Rydberg blockade on a 21-site patch of the triangular lattice, at detuning Δ = 1.5

21 atoms sit on a triangular grid of spacing 1 (dots are empty):
   .   1   2   .
 3   4   5   6   7
   8   9  10  11
12  13  14  15  16
  17  18  19  20
 .   .  21   .   .
A radius of 1.3 blockades 45 pairs. No such pair may be doubly excited. In units of half the Rabi frequency, H = −Σ σˣᵢ − Δk on the allowed configurations, where k counts excited atoms and Δ = 1.5. Bound the lowest energy E₀.

Bounds, including those on Hψ/ψ, ⟨k⟩ and the cliques' levels, are rounded outwards (lower ones down, upper ones up). Widths come from the printed bounds.

Keeping the blockade only inside the cliques {1,2,5}, {3,4,8}, {6,7,11}, {9,10,14}, {12,13,17}, {15,16,20}, {18,19,21} enlarges the space, which can only lower the energy. Each clique is then a superatom whose drive grows as √size, with lowest level −(1.5 + √(2.25 + 4×3))/2 > −2.638, so E₀ ≥ −7×2.638 = −18.466.

Off-diagonal elements are ≤ 0, so E₀ ≥ min Hψ/ψ for any ψ > 0 (Barta). The N(k) configurations with k excitations leave at most F(k) atoms free to be excited. Take ψ = 0.88ᵏ. Then Hψ/ψ (last column) is lowest for an excited set that leaves the most free:
k | N | such a set | its free atoms | F | −k/0.88 − 1.5k − 0.88F ≥
0 | 1 | {} | {1…21} | 21 | −18.48
1 | 21 | {3} | {1,2,5,6,7,9…21} | 18 | −18.48
2 | 165 | {1,3} | {6,7,9…21} | 15 | −18.48
3 | 621 | {1,3,7} | {9,10,12…21} | 12 | −18.47
4 | 1197 | {1,3,7,12} | {9,10,14,15,16,18,19,20,21} | 9 | −18.47
5 | 1188 | {1,3,6,9,12} | {15,16,18,19,20,21} | 6 | −18.47
6 | 584 | {1,3,6,9,12,16} | {18,19,21} | 3 | −18.46
7 | 117 | {1,3,6,9,12,15,18} | {} | 0 | −18.46
So this ψ gives E₀ ≥ −18.48. From above, ψ = 1.2ᵏ weights the rows by N×1.44ᵏ ≈ 1, 30.2, 342, 1854, 5147, 7356, 5207, 1502. The unrounded weights give ⟨k⟩ ≥ 4.916, so E₀ ≤ −(1.5 + 2/1.2)⟨k⟩ ≤ −15.56.

Now let ψ be any function of k. Barta gives E₀ ≥ −18.47 if every ratio r(k) = ψ(k+1)/ψ(k) has F(k)r(k) ≤ 18.47 − 1.5k − k/r(k−1). Rounding each down:
  r(0) = 18.47/21 → 0.879
  r(1) = (18.47 − 1.5 − 1/0.879)/18 → 0.879
  r(2) = (18.47 − 3 − 2/0.879)/15 → 0.879
  r(3) = (18.47 − 4.5 − 3/0.879)/12 → 0.879
  r(4) = (18.47 − 6 − 4/0.879)/9 → 0.879
  r(5) = (18.47 − 7.5 − 5/0.879)/6 → 0.88
  r(6) = (18.47 − 9 − 6/0.88)/3 → 0.883
and finally 18.47 − 10.5 − 7/0.883 ≈ 0.042 ≥ 0. This is a tridiagonal eigenproblem with squared off-diagonals (k+1)F(k) = 21, 36, 45, 48, 45, 36, 21. Rayleigh's upper bound replaces F(k) by its mean (k+1)N(k+1)/N(k), giving 21, 2²×165/21 ≈ 31.4, 3²×621/165 ≈ 33.9, 4²×1197/621 ≈ 30.8, 5²×1188/1197 ≈ 24.8, 6²×584/1188 ≈ 17.7, 7²×117/584 ≈ 9.82.

Barta's and Rayleigh's bounds, each optimized separately, with parameters counted after symmetry and widths relative to the 5.945 that driving provably gains below −10.5:
  ψ(k), from the two tridiagonal eigenvalues (7 parameters): [−18.4623, −15.6281], 48%
  a factor per excited atom (5 parameters): [−18.4623, −16.3345], 36%
  × a function of k (11 parameters): [−18.0308, −16.3398], 28%
  × a factor per free atom (15 parameters, 0.2 s): [−16.9811, −16.4311], 9.3%
  × pair factors at distance 2 in the blockade graph (27 parameters, 0.2 s): [−16.7357, −16.4384], 5.0%
  eigenvector (all 3894 configurations): [−16.4451, −16.4450]

Elsewhere ψ(k) gives [−4.53, −4.19] at Δ = −4, [−12.13, −10.02] at Δ = 0, [−21.01, −18.19] at Δ = 2 and [−141.05, −140.48] at Δ = 20. For large Δ the ends approach −7Δ − 21/Δ and −7Δ − 9.82/Δ.